A one-dimensional cluster A₂B₂ with contact forces

The real line holds two bosons A of mass 5 and two bosons B of mass 4. H = Σpᵢ²/2mᵢ + Σgᵢⱼδ(xᵢ − xⱼ) over six pairs (ħ = 1), where g(AA) = −1, g(AB) = −2 and g(BB) = −4. Is A₂B₂ stable, and where is the bottom E of its spectrum?

Decimal bounds, including those on the margin of stability, are rounded outwards (lower ones down, upper ones up). Percentages come from the printed bounds.

A pair of reduced mass μ has the cusp exp(−κ|x|), with κ = −μg: κ(AA) = 1 × 5/2 = 5/2, κ(AB) = 2 × 20/9 = 40/9 and κ(BB) = 4 × 2 = 8. So A₂ is bound at −½ × 5/2 × 1 = −5/4, AB is bound at −½ × 40/9 × 2 = −40/9 and B₂ is bound at −½ × 8 × 4 = −16.

Hall–Post: the internal kinetic energy is the sum of the pairs' relative ones with weights (mᵢ + mⱼ)/18, and each weight divides that pair's energy. That gives E ≥ −(5/4)/(5/9) − 4 × (40/9)/(1/2) − 16/(4/9) = −2657/36 ≥ −73.8056.

Barta: E is at least the least Hψ/ψ of any positive ψ. The product ψ of the six cusps cancels every δ, and decays in each gap at the rate a = Σκ of the pairs spanning it. With vᵢ = −∂ᵢ ln ψ/mᵢ, the four orderings up to reflection have
ordering | a | v | Hψ/ψ = −Σ½mv² | probability
AABB | 205/18, 160/9, 152/9 | −41/18, −23/18, 2/9, 38/9 | −8405/648 − 2645/648 − 8/81 − 2888/81 = −1901/36 | 0.3441
ABAB | 205/18, 349/18, 152/9 | −41/18, −2, 1/2, 38/9 | −8405/648 − 8 − 5/8 − 2888/81 = −229/4 | 0.3155
ABBA | 205/18, 349/18, 205/18 | −41/18, −2, 2, 41/18 | −8405/648 − 8 − 8 − 8405/648 = −13589/324 | 0.2340
BAAB | 152/9, 349/18, 152/9 | −38/9, −1/2, 1/2, 38/9 | −2888/81 − 5/8 − 5/8 − 2888/81 = −23509/324 | 0.1064
The least value, in BAAB, proves E ≥ −23509/324 ≥ −72.5587. The probabilities go as 1/Πa, halved for ABBA and BAAB with no separate mirror image, and averaging with their unrounded values gives E ≤ −53.7676.

The v need not be a gradient. Squaring ∂ᵢ + mᵢvᵢ proves E ≥ −max Σ½mv² whenever the separation speeds of two neighbours, before and after their exchange, add up to at least −2g: 2 for AA, 4 for AB and 8 for BB. The optimum rounds to this, with v reversed and negated in mirror images.
ordering | v | Σ½mv²
AABB | −2.32, −1.32, 0.27, 4.27 | 54.4236
ABAB | −2.54, −1.69, 0.72, 3.95 | 54.3422
ABBA | −2.77, −2, 2, 2.77 | 54.3645
BAAB | −3.65, −0.5, 0.5, 3.65 | 54.54
In AABB, for instance, AA has 2 × 1 = 2, AB has 1.59 + 2.41 = 4 with ABAB and BB has 2 × 4 = 8. Hence E ≥ −54.54.

For an upper bound, let the rate in a gap depend freely on the two groups that it separates: a = 12.4 for A–AB₂, 16.4 for B–A₂B, 18.1 for A₂–B₂ and 19.7 for AB–AB.
ordering | probability | v | Σ½mv² | contacts Σga
AABB | 0.3480 | −2.48, −1.14, 0.425, 4.1 | 52.61 | −12.4 − 36.2 − 65.6 = −114.2
ABAB | 0.3197 | −2.48, −1.825, 0.66, 4.1 | 56.75 | −24.8 − 39.4 − 32.8 = −97
ABBA | 0.2114 | −2.48, −1.825, 1.825, 2.48 | 44.07 | −24.8 − 78.8 − 24.8 = −128.4
BAAB | 0.1209 | −4.1, −0.66, 0.66, 4.1 | 69.42 | −32.8 − 19.7 − 32.8 = −85.3
The unrounded entries give E ≤ −54.0518, and sums of 3, 8 and 24 such functions, with identical particles told apart and then symmetrized, give −54.1075, −54.1794 and −54.1896 (1.1 s).

Against E ≤ −54.1896, relative gaps are 36% for Hall–Post, 34% for Barta and 0.39% for the unrounded v, whose bound is −54.4026 (10 ms). Uncertified, the optimum's multipliers (and the trial state) give probability 0.348 (0.348) to AABB, 0.325 (0.322) to ABAB and 0.186 (0.201) to ABBA, the trial state's three likeliest orderings, while ⟨δ⟩ is 6.45 (6.60) for AA, 7.80 (7.75) for AB and 10.00 (9.91) for BB.

The same bound on the fragments gives thresholds of at least −31.6340 for A + AB₂, −69/4 for A₂ + B₂, at least −13.1069 for B + A₂B and −80/9 for AB + AB. So A₂B₂ is stable, by at least 22.5556, or about 42% of |E|.